Three lower bounds compared for a quartic-plus-sextic potential on the line

(a) A particle on the line has H = −d²/dx² + V with V = 2x⁶ + x⁴/2 (ħ²/2m = 1). E₀ is its lowest energy. Bound E₀ by a solvable potential, by a factorization and by Temple's inequality.
(b) E₀ is its lowest energy among odd states. The rest is as in (a).

Bounds are rounded outwards (lower ones down, upper ones up). Gaps, percentages and ratios of misses come from the rounded numbers as printed.

(a) The ground state has no node, so work among even states. By symmetry all formulas are written for x > 0.

The harmonic potential V₀ = x² has levels eₙ = 4n + 1. Since
  V − V₀ + 11/54 = 2x⁶ + x⁴/2 − x² + 11/54 = (x² − 1/3)²(2x² + 11/6) ≥ 0
min–max gives E₀ ≥ 1 − 11/54 = 43/54.

For real W(x), integrating ‖ψ′ + Wψ‖² by parts gives H = A†A + U, with A = d/dx + W and U = V + W′ − W² (W(0) = 0 leaves no boundary term). As A†A ≥ 0, E₀ ≥ inf U, and a number lies under U if the difference can be written with no negative term. With W = bx³ + ax, U = (2 − b²)x⁶ + (1/2 − 2ab)x⁴ + (3b − a²)x² + a, and inf U is largest near a = 1.37 and b = 0.862. For W = 7x³/8 + 11x/8,
  W′ = 21x²/8 + 11/8 and W² = 49x⁶/64 + 77x⁴/32 + 121x²/64
  U = 79x⁶/64 − 61x⁴/32 + 47x²/64 + 11/8
  U − 34/25 = 79x⁶/64 − 61x⁴/32 + 47x²/64 + 3/200 = (x² − 4/5)²(79x²/64 + 91/5120) + (261/5120)(x² − 4/15)² ≥ 0
so E₀ ≥ 34/25 = 1.36.

Let E₁ be the next level in this sector. The harmonic potential V₀ = 9x² has levels eₙ = 3(4n + 1). Since
  V − V₀ + 27/4 = 2x⁶ + x⁴/2 − 9x² + 27/4 = (x² − 1)²(2x² + 1/2) + 4(x² − 5/4)² ≥ 0
min–max gives E₁ ≥ 15 − 27/4 = 33/4. If E₁ ≥ ρ, then (H − E₀)(H − ρ) ≥ 0, so a state of mean energy η < ρ and variance σ² gives Temple's bounds η − σ²/(ρ − η) ≤ E₀ ≤ η.

For ψ = φ = e^(−3x²/2), (H − 3)ψ = (2x⁶ + x⁴/2 − 9x²)φ. Averaging over the normalized φ², ⟨xⁿ⁺²⟩/⟨xⁿ⟩ = (n + 1)/6, so ⟨x²⟩ = 1/6, ⟨x⁴⟩ = 1/12, ⟨x⁶⟩ = 5/72, ⟨x⁸⟩ = 35/432, ⟨x¹⁰⟩ = 35/288 and ⟨x¹²⟩ = 385/1728. Then
  (ψ, (H − 3)ψ) = ⟨2x⁶ + x⁴/2 − 9x²⟩ = 5/36 + 1/24 − 3/2 = −95/72
  ‖(H − 3)ψ‖² = ⟨4x¹² + 2x¹⁰ − 143x⁸/4 − 9x⁶ + 81x⁴⟩ = 385/432 + 35/144 − 5005/1728 − 5/8 + 27/4 = 2513/576
so η = 3 − 95/72 = 121/72 and σ² = 2513/576 − (95/72)² = 1699/648. Thus E₀ ≥ 121/72 − (1699/648)/(33/4 − 121/72) = 4849/3784 > 1.28.

So 1.36 ≤ E₀ ≤ 1.69, a gap of 23% of the zero-point energy. Numerically (uncertified) E₀ ≈ 1.444. On the same scale the lower bounds 0.79, 1.36 and 1.28 miss it by 45%, 5.8% and 11%, and the upper by 17%. Here the factorization comes 0.164/0.084 ≈ 2.0 times closer than Temple's inequality.

(b) Writing ψ = xf(|x|) makes f a radial function in 3 dimensions, with ∇²f = f″ + 2f′/x and weight x². Below, x stands for |x|.

The harmonic potential V₀ = 4x² has levels eₙ = 2(4n + 3). Since
  V − V₀ + 123/64 = 2x⁶ + x⁴/2 − 4x² + 123/64 = (x² − 3/4)²(2x² + 41/12) + x⁴/12 ≥ 0
min–max gives E₀ ≥ 6 − 123/64 = 261/64.

For real W(x), integrating ‖f′ + Wf‖² by parts gives H = A†A + U, with A = d/dx + W and U = V + div W − W², where div W = W′ + 2W/x (it is enough to treat f that vanish near x = 0). With W = bx³ + ax, U = (2 − b²)x⁶ + (1/2 − 2ab)x⁴ + (5b − a²)x² + 3a, and inf U is largest near a = 1.75 and b = 0.851. For W = 7x³/8 + 7x/4,
  div W = 35x²/8 + 21/4 and W² = 49x⁶/64 + 49x⁴/16 + 49x²/16
  U = 79x⁶/64 − 41x⁴/16 + 21x²/16 + 21/4
  U − 26/5 = 79x⁶/64 − 41x⁴/16 + 21x²/16 + 1/20 = (79/64)x²(x² − 13/12)² + (43/384)(x² − 2/3)² + 121x²/9216 + 1/4320 ≥ 0
so E₀ ≥ 26/5 = 5.2.

The harmonic potential V₀ = 9x² has levels eₙ = 3(4n + 3). Since
  V − V₀ + 27/4 = 2x⁶ + x⁴/2 − 9x² + 27/4 = (x² − 1)²(2x² + 1/2) + 4(x² − 5/4)² ≥ 0
min–max gives E₁ ≥ 21 − 27/4 = 57/4.

For f = φ = e^(−3x²/2), (H − 9)f = (2x⁶ + x⁴/2 − 9x²)φ. Averaging over the normalized φ², ⟨xⁿ⁺²⟩/⟨xⁿ⟩ = (n + 3)/6, so ⟨x²⟩ = 1/2, ⟨x⁴⟩ = 5/12, ⟨x⁶⟩ = 35/72, ⟨x⁸⟩ = 35/48, ⟨x¹⁰⟩ = 385/288 and ⟨x¹²⟩ = 5005/1728. Then
  (f, (H − 9)f) = ⟨2x⁶ + x⁴/2 − 9x²⟩ = 35/36 + 5/24 − 9/2 = −239/72
  ‖(H − 9)f‖² = ⟨4x¹² + 2x¹⁰ − 143x⁸/4 − 9x⁶ + 81x⁴⟩ = 5005/432 + 385/144 − 5005/192 − 35/8 + 135/4 = 30355/1728
so η = 9 − 239/72 = 409/72 and σ² = 30355/1728 − (239/72)² = 4243/648. Thus E₀ ≥ 409/72 − (4243/648)/(57/4 − 409/72) = 72803/14808 > 4.91.

So 5.20 ≤ E₀ ≤ 5.69, a gap of 9.0% of the height above the bottom of the well. Numerically (uncertified) E₀ ≈ 5.425. On the same scale the lower bounds 4.07, 5.20 and 4.91 miss it by 25%, 4.1% and 9.5%, and the upper by 4.9%. Here the factorization comes 0.515/0.225 ≈ 2.3 times closer than Temple's inequality.